C₆³⁵⁺ as a regular octahedron: a two-sided bound from Temple's inequality, with the next level bounded by Sturmians

An electron moves around these fixed nuclei, with positions (x, y, z) in bohr:
  1: charge 6 at (0.255, 0, 0)
  2: charge 6 at (0, 0.255, 0)
  3: charge 6 at (−0.255, 0, 0)
  4: charge 6 at (0, −0.255, 0)
  5: charge 6 at (0, 0, 0.255)
  6: charge 6 at (0, 0, −0.255)
E is the ground-state energy. In atomic units, without the constant repulsion between the nuclei, H = −∇²/2 + V, where V is the sum over the nuclei of −(charge)/(distance from the nucleus). Write Δ for ∇².
A variational calculation with many Gaussians gives E ≈ −114.43 (computed). It guides the search, but the proof does not rely on it. The task is to bound E from both sides, without a basis set. Proved bounds are rounded outwards at each step, and the window comes from the printed bounds.

Let E₁ be the next level among states that are even in x, y and z, as the lowest one is. On these states (H − E)(H − E₁) ≥ 0, as no level lies between. For a trial state with mean ⟨H⟩ < E₁ and variance σ² = ⟨H²⟩ − ⟨H⟩², that gives
  ⟨H⟩ − σ²/(E₁ − ⟨H⟩) ≤ E ≤ ⟨H⟩ (Temple's inequality).
E₁ may be replaced by a proved lower bound that is still above ⟨H⟩, but not by a variational estimate, which is too high. So first bound E₁ from below.

Let T = (k² − ∇²)/2. By the Birman–Schwinger principle, H has as many levels below −k²/2 as −kT⁻¹V has eigenvalues above k. For one nucleus of charge Z, that operator's eigenvalues are Z/n, and its eigenfunctions are the Sturmians of shell n, which are hydrogen-like orbitals that all have the exponent k. Keep the shells n ≤ N on each nucleus, and raise its other eigenvalues to Z/(N + 1). In the inner product ⟨f|T|g⟩, that gives
  −kT⁻¹V ≤ C + F,
where the number C is the sum of Z/(N + 1) over the nuclei, and F is the sum of Z(1/n − 1/(N + 1)) times the projection on each shell that is kept. F has finite rank, so its eigenvalues are those of a small matrix of the Sturmians' overlaps. These are polynomials times exponentials, such as (1 + kR) exp(−kR) for two 1s Sturmians a distance R apart. If C plus F's second largest eigenvalue on these states is at most k, then E₁ ≥ −k²/2. Here are the smallest such k, rounded up, as shells are added:
  N | size of the matrix | C | k | F's two largest eigenvalues | −k²/2, rounded down
  1 | 3 | 18.000 | 21 | 3.054, 2.974 | −221
  2 | 9 | 12.000 | 15.9 | 4.601, 3.870 | −127
  3 | 21 | 9.000 | 13.5 | 7.544, 4.418 | −92
At k = 13.5, the condition was verified in interval arithmetic, which proves E₁ ≥ −92.

Terms that are alike share a coefficient, and are written as sums:
  Σ is over all the nuclei
  Σ_K is over the pairs (1, 2), (1, 4), (1, 5), (1, 6), (2, 3), (2, 5), (2, 6), (3, 4), (3, 5), (3, 6), (4, 5) and (4, 6), 0.36 apart
  Σ_L is over the pairs (1, 3), (2, 4) and (5, 6), 0.51 apart
  Σ_T is over the triples (1, 2, 5), (1, 2, 6), (1, 4, 5), (1, 4, 6), (2, 3, 5), (2, 3, 6), (3, 4, 5) and (3, 4, 6)
  Σ_U is over the triples (1, 2, 3), (1, 4, 3), (1, 5, 3), (1, 6, 3), (2, 1, 4), (2, 3, 4), (2, 5, 4), (2, 6, 4), (5, 1, 6), (5, 2, 6), (5, 3, 6) and (5, 4, 6)
Inside a sum, a, b and d are the electron's distances from the first, second and third nucleus. So |∇a| = 1 and Δa = 2/a, and c = ∇a·∇b is the cosine of the angle between the directions to the two nuclei. Also r² = x² + y² + z².

Now take ψ = P, with P a combination of Slater-like functions, so that Hψ = VP − ΔP/2. The variance is the mean square of Hψ/ψ − ⟨H⟩, the deviation of the local energy. The tables of regions show where that is large, but do not steer the search. Each round scans a fixed list of functions, with exponents and constants sized from the variational calculation, skipping any that are nearly combinations of those in use. Of the candidates that do not raise ⟨H⟩ too far, it keeps the one that gives the least σ². The others shown are sampled afterwards, favouring a low σ² or ⟨H⟩ but leaving out near-ties with the one kept. These rounds are only computed, and the last state is then treated rigorously.

Using the computed E, draw an exponent at random near 0.9√(−2E), and round it. Start with equal orbitals on all the nuclei, P = Σ(exp(−14a)).
Then ⟨H⟩ ≈ −89.64 and σ² ≈ 9800. As ⟨H⟩ is above −92, this gives no lower bound yet.

Round 1. The variance comes from these regions:
  region | probability | share of σ² | mean deviation there
  within 0.1 of a nucleus | 44% | 86% | 60
  in between | 55% | 14% | −46
  over 0.3 from every nucleus | 1% | under 0.5% | −41
Some of the candidates have these Laplacians:
  f = Σ(a exp(−14a)), Δf = Σ((2/a − 56 + 196a) exp(−14a)).
  f = Σ_K(exp(−14a − 7b) + exp(−7a − 14b)), Δf = Σ_K((−28/a − 14/b + 245 + 196c) exp(−14a − 7b) + (−14/a − 28/b + 245 + 196c) exp(−7a − 14b)).
  f = Σ_K((a − b)² exp(−7a − 7b)), Δf = Σ_K((4(a − b)/a − 14(a − b)²/a − 4(a − b)/b − 14(a − b)²/b + 4(1 − c) + 98(1 + c)(a − b)²) exp(−7a − 7b)).
With the coefficients that minimize σ² for each of the 57 candidates, the results include:
  function | its coefficient | ⟨H⟩ | σ²
  Σ(a exp(−14a)) | 9.3 | −109.24 | 451
  Σ_K(exp(−14a − 7b) + exp(−7a − 14b)) | −4.1 | −89.78 | 5660
  Σ_U((a + b + d) exp(−4.7a − 4.7b − 4.7d)) | 13 | −114.36 | 12.9
  Σ_K((a − b)² exp(−7a − 7b)) | −21 | −108.41 | 5470
  Σ_T((a + b + d) exp(−4.7a − 4.7b − 4.7d)) | 19 | −114.17 | 21.2
Keep Σ_U((a + b + d) exp(−4.7a − 4.7b − 4.7d)). Rounded, P = Σ(exp(−14a)) + 13 Σ_U((a + b + d) exp(−4.7a − 4.7b − 4.7d)).
Then ⟨H⟩ ≈ −114.36 and σ² ≈ 13. Temple's correction is about 13/22 ≈ 0.59.

Round 2. The variance comes from these regions:
  region | probability | share of σ² | mean deviation there
  within 0.1 of a nucleus | 16% | 65% | −6
  in between | 83% | 31% | 1.0
  over 0.3 from every nucleus | 1% | 4% | 6
Some of the candidates have these Laplacians:
  f = Σ_L(exp(−10a − 10b)), Δf = Σ_L((−20/a − 20/b + 200 + 200c) exp(−10a − 10b)).
  f = Σ_K(b exp(−14a) + a exp(−14b)), Δf = Σ_K((2/b − 28b/a + 196b − 28c) exp(−14a) + (2/a − 28a/b + 196a − 28c) exp(−14b)).
  f = Σ_K((a − b) exp(−14a) + (b − a) exp(−14b)), Δf = Σ_K((2/a − 2/b − 56 + 28b/a + 196a − 196b + 28c) exp(−14a) + (−2/a + 2/b − 56 + 28a/b − 196a + 196b + 28c) exp(−14b)).
  f = Σ_K((a² − b²) exp(−20a) + (b² − a²) exp(−20b)), Δf = Σ_K((−120a + 40b²/a + 400a² − 400b² + 80bc) exp(−20a) + (40a²/b − 120b − 400a² + 80ac + 400b²) exp(−20b)).
  f = Σ_L(exp(−7a − 7b)/(a + b)), Δf = Σ_L((−14/(a(a + b)) − 14/(b(a + b)) + 98(1 + c)/(a + b) − 2/(a(a + b)²) − 2/(b(a + b)²) + 28(1 + c)/(a + b)² + 4(1 + c)/(a + b)³) exp(−7a − 7b)).
With the coefficients that minimize σ² for each of the 56 candidates, the results include:
  function | its coefficient | ⟨H⟩ | σ²
  Σ_L(exp(−10a − 10b)) | no gain (meaning under about 1%)
  Σ_K(b exp(−14a) + a exp(−14b)) | −0.27 | −114.361 | 11.3
  Σ_K((a − b) exp(−14a) + (b − a) exp(−14b)) | 0.37 | −114.411 | 1.98
  Σ_K((a² − b²) exp(−20a) + (b² − a²) exp(−20b)) | 0.64 | −114.404 | 2.42
  Σ_L(exp(−7a − 7b)/(a + b)) | no gain
Keep Σ_K((a − b) exp(−14a) + (b − a) exp(−14b)). Rounded, P = Σ(exp(−14a)) + 4.3 Σ_U((a + b + d) exp(−4.7a − 4.7b − 4.7d)) + 0.37 Σ_K((a − b) exp(−14a) + (b − a) exp(−14b)).
Then ⟨H⟩ ≈ −114.411 and σ² ≈ 2.0. Temple's correction is about 2.0/22 ≈ 0.091.

Round 3. The variance comes from these regions:
  region | probability | share of σ² | mean deviation there
  within 0.1 of a nucleus | 17% | 44% | −0.8
  in between | 82% | 44% | 0.1
  over 0.3 from every nucleus | 1% | 12% | 4.4
Some of the candidates have these Laplacians:
  f = Σ(a³ exp(−14a)), Δf = Σ((12a − 112a² + 196a³) exp(−14a)).
  f = Σ_L((a² − b²) exp(−20a) + (b² − a²) exp(−20b)), Δf = Σ_L((−120a + 40b²/a + 400a² − 400b² + 80bc) exp(−20a) + (40a²/b − 120b − 400a² + 80ac + 400b²) exp(−20b)).
  f = Σ_L(ab exp(−10a − 10b)), Δf = Σ_L((2a/b + 2b/a − 20a(2 + c) − 20b(2 + c) + 2c + 200ab(1 + c)) exp(−10a − 10b)).
  f = Σ(a² exp(−14a)), Δf = Σ((6 − 84a + 196a²) exp(−14a)).
With the coefficients that minimize σ² for each of the 54 candidates, the results include:
  function | its coefficient | ⟨H⟩ | σ²
  Σ(a³ exp(−14a)) | −9.8 | −114.4215 | 0.952
  Σ_L((a² − b²) exp(−20a) + (b² − a²) exp(−20b)) | no gain
  Σ_K((a − b)² exp(−7a − 7b)) | 2.4 | −114.4106 | 1.95
  Σ_L(ab exp(−10a − 10b)) | 110 | −114.4222 | 1.00
  Σ(a² exp(−14a)) | −3.0 | −114.4194 | 1.30
Keep Σ(a³ exp(−14a)). Rounded, P = Σ(exp(−14a)) + 4.9 Σ_U((a + b + d) exp(−4.7a − 4.7b − 4.7d)) + 0.355 Σ_K((a − b) exp(−14a) + (b − a) exp(−14b)) − 10 Σ(a³ exp(−14a)).
Then ⟨H⟩ ≈ −114.421 and σ² ≈ 0.96. Temple's correction is about 0.96/22 ≈ 0.044.

Round 4. The variance comes from these regions:
  region | probability | share of σ² | mean deviation there
  within 0.1 of a nucleus | 17% | 54% | −0.6
  in between | 82% | 38% | 0.1
  over 0.3 from every nucleus | 1% | 8% | −1.1
Some of the candidates have these Laplacians:
  f = Σ_K(ab exp(−7a − 7b)), Δf = Σ_K((2a/b + 2b/a − 14a(2 + c) − 14b(2 + c) + 2c + 98ab(1 + c)) exp(−7a − 7b)).
  f = Σ_L(b² exp(−14a) + a² exp(−14b)), Δf = Σ_L((6 − 28b²/a + 196b² − 56bc) exp(−14a) + (6 − 28a²/b + 196a² − 56ac) exp(−14b)).
  f = Σ(exp(−20a)), Δf = Σ((400 − 40/a) exp(−20a)).
  f = exp(−20√(0.05 + r²)), Δf = (400r²/(0.05 + r²) + 20r²/((0.05 + r²)√(0.05 + r²)) − 60/√(0.05 + r²)) exp(−20√(0.05 + r²)).
  f = Σ_L((a − b)² exp(−7a − 7b)), Δf = Σ_L((4(a − b)/a − 14(a − b)²/a − 4(a − b)/b − 14(a − b)²/b + 4(1 − c) + 98(1 + c)(a − b)²) exp(−7a − 7b)).
  f = Σ_K(exp(−7a − 7b)/(a + b)), Δf = Σ_K((−14/(a(a + b)) − 14/(b(a + b)) + 98(1 + c)/(a + b) − 2/(a(a + b)²) − 2/(b(a + b)²) + 28(1 + c)/(a + b)² + 4(1 + c)/(a + b)³) exp(−7a − 7b)).
  f = Σ_K(b² exp(−14a) + a² exp(−14b)), Δf = Σ_K((6 − 28b²/a + 196b² − 56bc) exp(−14a) + (6 − 28a²/b + 196a² − 56ac) exp(−14b)).
With the coefficients that minimize σ² for each of the 52 candidates, the results include:
  function | its coefficient | ⟨H⟩ | σ²
  Σ_K(ab exp(−7a − 7b)) | 1.9 | −114.4219 | 0.829
  Σ_L(b² exp(−14a) + a² exp(−14b)) | 0.36 | −114.4247 | 0.382
  Σ(exp(−20a)) | −0.090 | −114.4247 | 0.422
  exp(−20√(0.05 + r²)) | no gain
  Σ_L((a − b)² exp(−7a − 7b)) | −7.6 | −114.4225 | 0.881
  Σ_K(exp(−7a − 7b)/(a + b)) | −0.046 | −114.4232 | 0.732
  Σ_K(b² exp(−14a) + a² exp(−14b)) | 0.17 | −114.4245 | 0.403
Keep Σ_L(b² exp(−14a) + a² exp(−14b)). Rounded, P = Σ(exp(−14a)) + 4.9 Σ_U((a + b + d) exp(−4.7a − 4.7b − 4.7d)) + 0.408 Σ_K((a − b) exp(−14a) + (b − a) exp(−14b)) − 11 Σ(a³ exp(−14a)) + 0.36 Σ_L(b² exp(−14a) + a² exp(−14b)).
Then ⟨H⟩ ≈ −114.425 and σ² ≈ 0.38. Temple's correction is about 0.38/22 ≈ 0.017.
One more round finds a smaller σ², but it is below the search's preset floor on σ², so that state is not kept, and the search stops.

For the last state kept, integration with interval arithmetic on boxes, with separate bounds at the nuclei and far away, gives −114.4261 ≤ ⟨H⟩ ≤ −114.4232 and σ² ≤ 0.388. Temple's correction is at most 0.388/22.4 ≤ 0.0174, which proves −114.4435 ≤ E ≤ −114.4232, a window of 0.020.